Order of two Bloch levels at M in a hexagonal lattice with space group P6/mmm

A particle in the infinite continuum has H = −∇² + V, with

V = 0.4 C₁ + 0.2 C₂
C₁ = cos z
C₂ = [cos x + cos y + cos(x − y)] cos z

The coordinates are the phases bᵢ·r of the cell's reciprocal basis, so ∇² = ∂x² + ∂x∂y + ∂y² + 1.5∂z², with energies in units of ħ²b₁²/2m. Reciprocal vectors G = (h, j, l) have integer entries, and |G|² = h² + hj + j² + 1.5l².

At Bloch vector k = (1/2, 0, 0), sector A is even under (x, y, z) → (x, y, −z) and (x, x − y, z), and odd under (−x, −x + y, z). Sector B is even under (−x, −x + y, z), (x, y, −z) and (x, x − y, z). Bound their lowest levels, E_A and E_B, and Δ = E_B − E_A.

Bounds are rounded outwards (lower ones down, upper ones up). Percentages, and bounds on Δ for this V, come from the printed numbers.

Term by term, V ≥ v = −(0.4×1 + 0.2×3) = −1.

Sector A has symmetrized waves of kinetic energy 0.25, 1.75, 1.75, …, of which nine are needed.

function | kinetic energy t | mean square
f₁ = sin(x/2) | 0.25 | 1/2
f₂ = sin(3x/2 − y) + sin(x/2 + y) | 1.75 | 1
f₃ = sin(x/2) cos z | 1.75 | 1/4
f₄ = sin(3x/2) | 2.25 | 1/2
f₅ = sin(3x/2 − y) cos z + sin(x/2 + y) cos z | 3.25 | 1/2
f₆ = sin(3x/2) cos z | 3.75 | 1/4
f₇ = sin(x/2) cos 2z | 6.25 | 1/4
f₈ = sin(3x/2 − y) cos 2z + sin(x/2 + y) cos 2z | 7.75 | 1/2
f₉ = sin(3x/2) cos 2z | 8.25 | 1/4

C₁f₁ = f₃
C₂f₁ = −(1/2) f₃ + (1/2) f₅ + (1/2) f₆
Vf₁ = 0.3 f₃ + 0.1 f₅ + 0.1 f₆
C₁f₃ = (1/2) f₁ + (1/2) f₇
C₂f₃ = −(1/4) f₁ + (1/4) f₂ + (1/4) f₄ − (1/4) f₇ + (1/4) f₈ + (1/4) f₉
Vf₃ = 0.15 f₁ + 0.05 f₂ + 0.05 f₄ + 0.15 f₇ + 0.05 f₈ + 0.05 f₉

So f₁ has energy θ = 0.25, and squared couplings (after normalization) w₃ = 0.3²/2 = 0.045, w₅ = 0.1² = 0.01 and w₆ = 0.1²/2 = 0.005. Orthogonal to f₁ and f₃, H ≥ t + v ≥ 1.75 − 1 = 0.75. So E = 0.2132 is a lower bound if the Schur complement of H − E on f₁ and f₃ is nonnegative. Each other function lowers that by at most the product of its couplings over t + v − E, which leaves 1/2 × [[a, b], [b, c]], with
a = 0.0368 − 0.01/2.0368 − 0.005/2.5368 ≥ 0.02991
c = 0.7684 − 0.005/0.5368 − 0.0025/1.0368 − 0.01125/5.0368 − 0.0025/6.5368 − 0.00125/7.0368 ≥ 0.75388
b = 0.15
As a > 0 and ac ≥ b², E_A ≥ 0.2132. From above, f₁ + u f₃ has energy (0.25 + 0.3 u + 0.875 u²)/(1 + 0.5 u²), and u = −0.2 gives E_A ≤ 0.2206.

Sector B starts at t = 0.25, 0.75, 1.75, …, of which twelve are needed.

function | t | mean square
g₁ = cos(x/2) | 0.25 | 1/2
g₂ = cos(x/2 − y) | 0.75 | 1/2
g₃ = cos(3x/2 − y) + cos(x/2 + y) | 1.75 | 1
g₄ = cos(x/2) cos z | 1.75 | 1/4
g₅ = cos(3x/2) | 2.25 | 1/2
g₆ = cos(x/2 − y) cos z | 2.25 | 1/4
g₇ = cos(3x/2 − y) cos z + cos(x/2 + y) cos z | 3.25 | 1/2
g₈ = cos(3x/2) cos z | 3.75 | 1/4
g₉ = cos(x/2) cos 2z | 6.25 | 1/4
g₁₀ = cos(x/2 − y) cos 2z | 6.75 | 1/4
g₁₁ = cos(3x/2 − y) cos 2z + cos(x/2 + y) cos 2z | 7.75 | 1/2
g₁₂ = cos(3x/2) cos 2z | 8.25 | 1/4

C₁g₁ = g₄
C₂g₁ = (1/2) g₄ + g₆ + (1/2) g₇ + (1/2) g₈
Vg₁ = 0.5 g₄ + 0.2 g₆ + 0.1 g₇ + 0.1 g₈
C₁g₄ = (1/2) g₁ + (1/2) g₉
C₂g₄ = (1/4) g₁ + (1/2) g₂ + (1/4) g₃ + (1/4) g₅ + (1/4) g₉ + (1/2) g₁₀ + (1/4) g₁₁ + (1/4) g₁₂
Vg₄ = 0.25 g₁ + 0.1 g₂ + 0.05 g₃ + 0.05 g₅ + 0.25 g₉ + 0.1 g₁₀ + 0.05 g₁₁ + 0.05 g₁₂

Here θ = 0.25, and w₄ = 0.5²/2 = 0.125, w₆ = 0.2²/2 = 0.02, w₇ = 0.1² = 0.01 and w₈ = 0.1²/2 = 0.005. Keeping g₁ and g₄, with E = −0.262 below 0.75 − 1:
a = 0.512 − 0.02/1.512 − 0.01/2.512 − 0.005/3.012 ≥ 0.4931
c = 1.006 − 0.01/0.012 − 0.005/1.012 − 0.0025/1.512 − 0.03125/5.512 − 0.005/6.012 − 0.0025/7.012 − 0.00125/7.512 ≥ 0.159
b = 0.25
As a > 0 and ac ≥ b², E_B ≥ −0.262. From above, g₁ + u g₄ has energy (0.25 + 0.5 u + 0.875 u²)/(1 + 0.5 u²), and u = −0.32 gives E_B ≤ 0.171.

So far −0.4826 ≤ Δ ≤ −0.0422, which already puts B lower. Now let P project on a sector's n functions of least kinetic energy, listed above or not. Ritz's upper bound ignores the rest. Schur's lower bound keeps the couplings to them, but lowers V to −1 among them. Aronszajn's lowers W = V + 1 ≥ 0 to WP(PWP)⁻¹PW, and also bounds the second level, which Temple's inequality needs.

sector | n | Ritz (upper) | Schur | Aronszajn | Temple | (upper − best lower)/splitting | time
A | 1 | 0.250 | 0.166 | 0.171 | 0.129 | 121% | 4 ms
A | 3 | 0.2205 | 0.2130 | 0.2133 | 0.2048 | 11% | 4 ms
A | 7 | 0.21537 | 0.21515 | 0.21516 | 0.21453 | 0.32% | 5 ms
A | 17 | 0.215212 | 0.215182 | 0.215183 | 0.215064 | 0.044% | 6 ms
A | 39 | 0.21518637 | 0.21518631 | 0.21518631 | 0.21518583 | 9.2×10⁻⁵% | 9 ms
B | 1 | 0.25 | −0.26 | −0.26 | no bound | 778% | 5 ms
B | 4 | 0.169 | 0.135 | 0.139 | 0.073 | 46% | 5 ms
B | 9 | 0.1509 | 0.1494 | 0.1494 | 0.1362 | 2.3% | 4 ms
B | 21 | 0.149688 | 0.149628 | 0.149629 | 0.148845 | 0.090% | 6 ms
B | 50 | 0.14963505 | 0.14963497 | 0.14963497 | 0.14963287 | 0.00012% | 10 ms

Hence −0.06555140 ≤ Δ ≤ −0.06555126, and B is lower. Among all the levels at this k (uncertified), E_A is band 2 and E_B is band 1.

First-order perturbation theory gives Δ = 0, missing the splitting. Second order gives 0.25 − 0.045/1.5 − 0.01/3 − 0.005/3.5 ≈ 0.215238 for A, which is provably too high, by about 0.079% of |Δ|. For B it gives 0.25 − 0.125/1.5 − 0.02/2 − 0.01/3 − 0.005/3.5 ≈ 0.151905, which is provably too high, by about 3.5% of |Δ|.

By Hellmann–Feynman, ⟨C⟩ is a level's slope in that term's amplitude. Every term has mean 0 in f₁ and g₁. The means in the converged states are uncertified, and the last column is proved.

term | mean in state A | in state B | Δ without the term
C₁ | −0.20 | −0.32 | [−0.0103, −0.0102]
C₂ | 0.04 | −0.37 | [−0.000001, 0.000001]